A particle in a convex hexagon

The vertices are A(0, 0), B(5, 2), C(6, 3), D(4, 4), E(1, 4) and F(0, 1). Bound the lowest eigenvalue λ of the continuum −∇² with hard walls.

Bounds are rounded outwards (lower ones down, upper ones up), and mean energies are rounded up. Gaps and errors come from the printed bounds.

Each side has a linear function d that vanishes on it, and a point's distance from it is d/|∇d|.

side | function | length | value at (2, 5/2) | length/distance
AB | d₁ = 5y − 2x | √29 | 17/2 | 58/17
BC | d₂ = y + 3 − x | √2 | 7/2 | 4/7
CD | d₃ = 12 − x − 2y | √5 | 5 | 1
DE | d₄ = 4 − y | 3 | 3/2 | 2
EF | d₅ = 3x + 1 − y | √10 | 9/2 | 20/9
FA | d₆ = x | 1 | 2 | 1/2

The area is S = 14, the perimeter P = 16.198, and the last column adds up to Q = 9.7054. As 3d₁ + 13d₄ + 2d₅ = 54, the inradius is R ≤ 54/(3√29 + 13 + 2√10) ≤ 1.522. With j = 2.4048255… the first zero of J₀, the classical inequalities for convex regions give:

name | inequality | bound
Hersch | λ ≥ (π/2R)² | 1.065
Makai | λ ≥ (πP/4S)² | 0.8257
Faber–Krahn | λ ≥ πj²/S | 1.297
Pólya–Szegő | λ ≤ j²Q/2S | 2.005
Pólya | λ ≤ (πP/2S)² | 3.303

Next, |∇ψ|² = (2/27)(∂xψ − 3∂yψ)² + (7/9)(∂xψ)² + (1/27)(2∂xψ + 3∂yψ)². The longest chords in these directions are (18/17)×(1, −3) (between E and (35/17, 14/17)), (16/3)×(1, 0) (between C and (2/3, 3)) and (4/3)×(2, 3) (between A and (8/3, 4)). On a chord t×v, the squared derivative along v costs at least π²/t², so λ ≥ π²(289/4374 + 7/256 + 1/48) ≥ 1.127.

Barta's bound is the infimum of −∇²φ/φ for a positive φ. With φ = d₁ d₃^0.2 d₄^0.8 d₅^0.7 that ratio is

0.8/d₃² + 0.16/d₄² + 2.1/d₅² + 3.2/(d₁d₃) + 8/(d₁d₄) + 15.4/(d₁d₅) − 0.64/(d₃d₄) + 0.28/(d₃d₅) − 1.12/(d₄d₅).

Exact Bernstein coefficients on 15 triangles show it to be at least 1.04. At (2.1, 2.8), where d = (9.8, 3.7, 4.3, 1.2, 4.5, 2.1), it is 1.047. This bound is below Faber–Krahn's.

Crouzeix–Raviart elements prove λ₂ ≥ 3.08, so Temple's bound is mean − variance/(3.08 − mean). The trial states are d₁d₂d₃d₄d₅d₆ times a polynomial. The mean energy and variance below belong to the polynomial that is best for Temple, and Rayleigh's upper bound has its own.

degree | terms | mean | variance | Temple | Rayleigh | gap/Rayleigh | time
0 | 1 | 1.861 | 1.66 | 0.499 | 1.861 | 73% | 8 ms
1 | 3 | 1.779 | 1.286 | 0.790 | 1.759 | 55% | 10 ms
2 | 6 | 1.785 | 0.667 | 1.269 | 1.725 | 26% | 10 ms
4 | 15 | 1.800 | 0.438 | 1.457 | 1.709 | 15% | 20 ms
6 | 28 | 1.817 | 0.325 | 1.559 | 1.706 | 8.6% | 30 ms
8 | 45 | 1.821 | 0.276 | 1.601 | 1.7037 | 6.0% | 60 ms

Lehmann–Goerisch with 901 quintic finite-element functions gives 1.702447 ≤ λ ≤ 1.702448. Measured from the latter, Temple's error at degree 8 is about 81 times Rayleigh's. At F, with 161.6°, ψ grows as r^1.11, but these polynomials as r².